Laser alignment of OI₂ at 2 GW/cm²

Treat OI₂ as a rigid rotor with polarizabilities 16.54, 9.3 and 9.27 Å³ along its principal axes of inertia a, b and c (B3LYP/def2-TZVPPD), in a linearly polarized, nonresonant laser. With no angular momentum about the polarization, a state is a function of the polarization's direction n = (x, y, z) in that frame. In GHz, with L = −i n×∇ on the unit sphere, rounded rotational constants, a coupling of 0.3163 per Å³·GW/cm² and an isotropic shift dropped,

H = 32.55 L_x² + 0.6644 L_y² + 0.6511 L_z² − 4.6x² − 0.02y².

Ignoring nuclear spin, bound the ground level E, the distance δ to the lowest level that is odd under n → −n, and the alignment ⟨x²⟩. All claims are about this model, not about experiment.

Bounds, including derived ones, are rounded outwards (lower ones down, upper ones up). Percentages come from the printed numbers.

Write X = x², Y = y² and Z = z², so that X + Y + Z = 1. Since ‖(iL_x − w·yz)ψ‖² ≥ 0, L_x² ≥ w(Z − Y) − w²YZ for any real w, and cyclically for the other axes. The choices w = (0.0003, 1.966, −1.974) give

32.55 L_x² ≥ 0.009765(Z − Y) − 2.9295×10⁻⁶ YZ,
0.6644 L_y² ≥ 1.3062104(X − Z) − 2.5680096464ZX,
0.6511 L_z² ≥ −1.2852714(Y − X) − 2.5371257436XY,

so H ≥ U ≈ −2.0085X − 1.315Y − 1.2964Z − 3×10⁻⁶ YZ − 2.568ZX − 2.5371XY. A quadratic on a triangle is lowest at a corner, or at a stationary point of an edge or of the inside. The corners give −2.0085, −1.3150 and −1.2964, and the stationary points −2.3438 at (0.639, 0, 0.361) and −2.3434 at (0.637, 0.363, 0). Hence E ≥ −2.344, where the potential alone gives −4.6.

The table shows what each square is worth, with the other w's optimized again. If the w's add to zero, U is the local energy of the exponential of a quadratic form, as in Barta's method. Slack is the distance to the best upper bound below, −2.075039930, relative to the zero-point energy 2.52.

choice | bound | slack
all three free | −2.344 | 11%
sum zero: (0.0006, 2, −2.0006) | −2.345 | 11%
without 32.55 L_x² | −2.345 | 11%
without 0.6644 L_y² | −2.862 | 31%
without 0.6511 L_z² | −2.849 | 31%

Here the third free parameter gains almost nothing over Barta's form.

From above, a constant has energy −4.62/3, so E ≤ −1.540, too high by 21% of the zero-point energy. To converge, keep the spherical harmonics of one parity up to degree J (Ritz's upper bound), and among the rest replace the potential by −4.6. That lowers H and leaves only degree J + 2 coupled, while higher degrees lie above 0.6511(J + 4)(J + 5) − 4.6.

J (even, odd) | E | odd level | δ | time
0, 1 | [−2.54, −1.54] | [−1.74, −1.44] | [−0.2, 1.1] | 10 ms
2, 3 | [−2.079, −2.061] | [−1.6518, −1.6495] | [0.409, 0.430] | 10 ms
4, 5 | [−2.075045, −2.074986] | [−1.6514764, −1.6514723] | [0.423509, 0.423573] | 10 ms
6, 7 | [−2.075039990, −2.075039930] | [−1.6514761217, −1.6514761175] | [0.423563, 0.423564] | 20 ms

This passes the three squares at J = 2. Without the laser δ would be 1.3155, so it is now 0.32 of that. E is concave in the coefficient 4.6 of −x², with slope −⟨x²⟩. It is at least −2.04675 at 4.55 and −2.10345 at 4.65, and at most −2.07503 midway. So (−2.04675 + 2.07503)/0.05 ≤ ⟨x²⟩ ≤ (−2.07503 + 2.10345)/0.05, and the a axis of OI₂ has 0.5656 ≤ ⟨x²⟩ ≤ 0.5684. The last Ritz state has means (0.567, 0.217, 0.217) for (X, Y, Z), uncertified.

Gaps and ratios use the printed bounds unless stated. Intermediate decimals and uncertified values are each rounded from full precision.